Exactly solvable pieces for the mixed-spin (1, 1/2) Heisenberg model on the diamond-decorated Union Jack lattice, J = (1, 1, 1, 3/4, 1/2)

Spins 1 (A and C sites) and 1/2 (B and D sites) sit on the infinite Union Jack lattice with every bond replaced by a bonded pair of sites, each joined to both its ends. Its 2D cell has 14 sites (A, B, C1 to C4, D1 to D8), and C1(0,1) is C1 shifted by (0,1) cells. Each cell's 30 bonds form five symmetry classes:
class 1, J₁ = 1: A–C1, A–C1(0,1), A–C2, A–C2(1,0), A–C3, A–C3(1,0), A–C4, A–C4(0,1) (making a connected net)
class 2, J₂ = 1: C1–C4, C2–C3 (making dimers)
class 3, J₃ = 1: A–D1, A–D2, A–D3, A–D4, A–D5, A–D6(1,1), A–D7(1,1), A–D8 (making eight-arm stars)
class 4, J₄ = 3/4: B–D1(0,−1), B–D2(0,−1), B–D3(−1,0), B–D4(−1,0), B–D5, B–D6, B–D7, B–D8 (making eight-arm stars)
class 5, J₅ = 1/2: D1–D2, D3–D4, D5–D8, D6–D7 (making dimers)
H = Σ J Sᵢ·Sⱼ counts each bond once, with ħ = 1. Bound the ground-state energy per site, e.

Decimal bounds are rounded outwards (lower ones down, upper ones up). Gaps and percentages come from the printed numbers.

Let cₖ be the mean of ⟨S·S⟩ over class k. The classes have 4/7, 1/7, 4/7, 4/7 and 2/7 bonds per site, so e = (4/7)c₁ + (1/7)c₂ + (4/7)c₃ + (3/7)c₄ + (1/7)c₅. An operator inequality on a small piece, averaged over its symmetry copies, constrains c₁, c₂, c₃, c₄ and c₅ in any state. Minimizing e under such constraints gives a lower bound. A piece's sites are numbered as listed, and a sum of spins shares its letter with its quantum number.

Single bonds allow −2 ≤ c₁, c₂ ≤ 1 for spins 1 and 1, −1 ≤ c₃ ≤ 1/2 for spins 1/2 and 1 and −3/4 ≤ c₄, c₅ ≤ 1/4 for spins 1/2 and 1/2, so e ≥ −17/7, with the optimum c = (−2, −2, −1, −3/4, −3/4).

Stars.
(a) On the three-arm star {C1, A, C4, A(0,−1)}, K = S₂+S₃+S₄ and T = S₁+K give S₁·K = (1/2)T(T+1) − (1/2)K(K+1) − 1, with minimum −4 at (K, T) = (3, 2) (next −3 at (2, 1), then −2 at (1, 0)). Its bonds 1–2, 1–4 (class 1) and 1–3 (class 2) give 2c₁ + c₂ ≥ −4, which the last optimum's −6 violates.
(b) On the three-arm star {D1, D2, B(0,1), A}, K = S₂+S₃+S₄ and T = S₁+K give S₁·K = (1/2)T(T+1) − (1/2)K(K+1) − 3/8, with minimum −3/2 at (K, T) = (2, 3/2) (next −1 at (1, 1/2), then 0 at (0, 1/2)). Its bonds 1–4 (class 3), 1–3 (class 4) and 1–2 (class 5) give c₃ + c₄ + c₅ ≥ −3/2, which the last optimum's −5/2 violates.
(c) On the eight-arm star {A, D1, D2, D3, D4, D5, D8, D6(1,1), D7(1,1)}, K = S₂+…+S₉ and T = S₁+K give S₁·K = (1/2)T(T+1) − (1/2)K(K+1) − 1, with minimum −5 at (K, T) = (4, 3) (next −4 at (3, 2), then −3 at (2, 1)). Its eight bonds of class 3 give 8c₃ ≥ −5, which the last optimum's −8 violates.
(d) On the eight-arm star {B, D5, D6, D7, D8, D1(0,−1), D2(0,−1), D3(−1,0), D4(−1,0)}, K = S₂+…+S₉ and T = S₁+K give S₁·K = (1/2)T(T+1) − (1/2)K(K+1) − 3/8, with minimum −5/2 at (K, T) = (4, 7/2) (next −2 at (3, 5/2), then −3/2 at (2, 3/2)). Its eight bonds of class 4 give 8c₄ ≥ −5/2, which the last optimum's −6 violates.
(e) On the 16-arm star {A, D1, D2, D3, D4, D5, D8, D6(1,1), D7(1,1), C1, C2, C3, C4, C1(0,1), C2(1,0), C3(1,0), C4(0,1)}, K = S₂+…+S₁₇ and T = S₁+K give S₁·K = (1/2)T(T+1) − (1/2)K(K+1) − 1, with minimum −13 at (K, T) = (12, 11) (next −12 at (11, 10), then −11 at (10, 9)). Its eight class-1 and eight class-3 bonds give 8c₁ + 8c₃ ≥ −13, which the last optimum's −24 violates.
By (a), (b), (c), (d) and (e), e = (1/7)(2c₁ + c₂) + (1/7)(c₃ + c₄ + c₅) + (1/56)(8c₃) + (1/28)(8c₄) + (1/28)(8c₁ + 8c₃) ≥ −4/7 − 3/14 − 5/56 − 5/56 − 13/28 = −10/7, now at c = (−1, −2, −5/8, −5/16, −9/16).

Simplices.
(f) On the triangle {D1, D2, B(0,1)}, T = S₁+S₂+S₃ gives S₁·S₂ + S₁·S₃ + S₂·S₃ = (1/2)T(T+1) − 9/8, with minimum −3/4 at T = 1/2 (next 3/4 at 3/2). Its bonds 1–3, 2–3 (class 4) and 1–2 (class 5) give 2c₄ + c₅ ≥ −3/4, which the last optimum's −19/16 violates.
(g) On the triangle {A, C1, C4}, T = S₁+S₂+S₃ gives S₁·S₂ + S₁·S₃ + S₂·S₃ = (1/2)T(T+1) − 3, with minimum −3 at T = 0 (next −2 at 1, then 0 at 2). Its bonds 1–2, 1–3 (class 1) and 2–3 (class 2) give 2c₁ + c₂ ≥ −3, which the last optimum's −4 violates.
By (c), (d), (e), (f) and (g), e = (1/28)(8c₃) + (1/56)(8c₄) + (1/28)(8c₁ + 8c₃) + (1/7)(2c₄ + c₅) + (1/7)(2c₁ + c₂) ≥ −5/28 − 5/112 − 13/28 − 3/28 − 3/7 = −137/112, now at c = (−1, −1, −5/8, −5/16, −1/8).

Complete multipartite pieces gain nothing, as c = (−1, −1, −5/8, −5/16, −1/8) still satisfies both inequalities kept for these pieces: 2c₃ + 2c₄ ≥ −5/2, from equal weights on the square {D5, D8, B, A} (opposite corners first); and 4c₁ ≥ −6, from equal weights on the square {A, A(1,0), C2(1,0), C3(1,0)} (opposite corners first).

Pieces with weighted inner bonds.
(h) On the four-triangle windmill {A, D1, D2, D3, D4, D5, D8, D6(1,1), D7(1,1)}, K = S₂+S₃, L = S₄+S₅, M = S₆+S₇, N = S₈+S₉, P = K+L+M+N and T = S₁+P give S₁·P + S₈·S₉ + S₆·S₇ + S₄·S₅ + S₂·S₃ = (1/2)T(T+1) − (1/2)P(P+1) + (1/2)N(N+1) + (1/2)M(M+1) + (1/2)L(L+1) + (1/2)K(K+1) − 4, with minimum −4 at (K, L, M, N, P, T) = (0, 0, 0, 1, 1, 0), (0, 0, 1, 1, 2, 1), (0, 1, 1, 1, 3, 2) and (1, 1, 1, 1, 4, 3) (next −3), up to swapping like groups of sites. Its eight class-3 and four class-5 bonds give 8c₃ + 4c₅ ≥ −4, which the last optimum's −11/2 violates.
(i) On the four-triangle windmill {A, C1, C4, C2, C3, C1(0,1), C4(0,1), C2(1,0), C3(1,0)}, K = S₂+S₃, L = S₄+S₅, M = S₆+S₇, N = S₈+S₉, P = K+L+M+N and T = S₁+P give 2S₁·P + S₈·S₉ + S₆·S₇ + S₄·S₅ + S₂·S₃ = T(T+1) − P(P+1) + (1/2)N(N+1) + (1/2)M(M+1) + (1/2)L(L+1) + (1/2)K(K+1) − 10, with minimum −14 at (K, L, M, N, P, T) = (1, 1, 1, 1, 4, 3), (1, 1, 1, 2, 5, 4), (1, 1, 2, 2, 6, 5), (1, 2, 2, 2, 7, 6) and (2, 2, 2, 2, 8, 7) (next −13), up to swapping like groups of sites. Its eight class-1 and four class-2 bonds, counted with their weights, give 16c₁ + 4c₂ ≥ −14, which the last optimum's −20 violates.
By c₅ ≤ 1/4, (d), (h) and (i), e = (1/7)(−c₅) + (3/56)(8c₄) + (1/14)(8c₃ + 4c₅) + (1/28)(16c₁ + 4c₂) ≥ −1/28 − 15/112 − 2/7 − 1/2 = −107/112, now at c = (−5/8, −1, −5/8, −5/16, 1/4).

Trial states give upper bounds.
Put C1, C2, C3, C4, D1, D2, D3, D4, D5, D6, D7 and D8 down and A and B up in every cell. Then 8 of 8, 0 of 2, 8 of 8, 8 of 8 and 0 of 4 bonds are antiparallel, so c = (−1, 1, −1/2, −1/4, 1/4) and e ≤ −11/14 < −0.7857.
On each antiparallel bond, with i up and j down, now apply exp(−2iθ SˣᵢSʸⱼ), and write s = sin θ, u = cos θ. These gates commute, and a partner of spin S shortens a site's mean spin by u^(2S). Summing 2S over a site's partners gives m = 24 (A), 8 (B), 4 (C1, C2, C3, C4) and 3 (D1, D2, D3, D4, D5, D6, D7, D8). With g = uᵐ⁻¹, a gated bond's ⟨S·S⟩ is multiplied by gᵢgⱼ + s(gᵢ + gⱼ), and any other's by u^(2S) for each partner that its ends don't share:
  c₁ = −u²⁶ − su³ − su²³
  c₂ = 1
  c₃ = −(1/2)u²⁵ − (1/2)su² − (1/2)su²³
  c₄ = −(1/4)u⁹ − (1/4)su² − (1/4)su⁷
  c₅ = 1/4
At s = 0.08, c ≈ (−1.0735, 1, −0.5383, −0.2823, 0.25) and e ≤ −0.8634.

Each row keeps the pieces above it, except in the last column. Gaps run from the exact fractions above to the −0.8634 of the gated state, relative to its magnitude.
pieces added | inequalities kept for these pieces (the strongest for each left side) | e ≥ | gap | e ≥ from these and single bonds
single bonds | 10 | −2.4286 | 181% | −2.4286
stars | 10 | −1.4286 | 65% | −1.4286
simplices | 3 | −1.2233 | 42% | −1.7500
complete multipartite pieces | 2 | −1.2233 | 42% | −1.9286
pieces with weighted inner bonds | 36 | −0.9554 | 11% | −0.9554
The last column also rests on:
  16c₄ + 4c₅ ≥ −4, from weights 2 (1–2, 1–3, 1–4, 1–5, 1–6, 1–7, 1–8, 1–9) and 1 (2–3, 4–5, 6–7, 8–9) on the four-triangle windmill {B, D5, D8, D6, D7, D1(0,−1), D2(0,−1), D3(−1,0), D4(−1,0)}
  for simplices, e = (2/7)c₁ + (4/7)c₃ + (1/14)(−c₅) + (3/14)(2c₄ + c₅) + (1/7)(2c₁ + c₂) ≥ −4/7 − 4/7 − 1/56 − 9/56 − 3/7 = −7/4
  for complete multipartite pieces, e = (1/7)c₂ + (1/7)c₃ + (1/7)c₅ + (3/14)(2c₃ + 2c₄) + (1/7)(4c₁) ≥ −2/7 − 1/7 − 3/28 − 15/28 − 6/7 = −27/14
  for pieces with weighted inner bonds, e = (1/4)(−c₅) + (1/14)(8c₃ + 4c₅) + (1/28)(16c₁ + 4c₂) + (3/112)(16c₄ + 4c₅) ≥ −1/16 − 2/7 − 1/2 − 3/28 = −107/112
Of the inequalities kept in all rows together, 39 aren't printed above, as no bound in the table needs them.

So −0.9554 ≤ e ≤ −0.8634. The gated state leaves slack 0 in c₅ ≤ 1/4, 0.2416 in (d), 0.6936 in (h) and 0.8240 in (i). Multiplied by 1/7, 3/56, 1/14 and 1/28, that is 0%, 14%, 54% and 32% of the gap of 0.0920. With e ≤ −0.8634, single bonds and the lettered inequalities force −1.125 ≤ c₁ ≤ −0.214; −0.625 ≤ c₃ ≤ −0.370; −0.313 ≤ c₄ ≤ −0.097; c₅ ≥ −0.233.

Varying J₂ alone also uses:
  8c₁ + 4c₂ ≥ −9, from weights 1 (1–2, 1–3, 1–4, 1–5, 1–6, 1–7, 1–8, 1–9, 2–3, 4–5, 6–7, 8–9) on the four-triangle windmill {A, C1, C4, C2, C3, C1(0,1), C4(0,1), C2(1,0), C3(1,0)}
  16c₄ + 4c₅ ≥ −4, as above
The bound is then a broken line:
J₂ | optimal c | e ≥
0 to 1/8 | (−9/8, 1, −1/2, −1/4, 0) | −29/28 + (1/7)J₂
1/8 to 1 | (−1, 1/2, −5/8, −5/16, 1/4) | −115/112 + (1/14)J₂
1 to 2 | (−5/8, −1, −5/8, −5/16, 1/4) | −13/16 − (1/7)J₂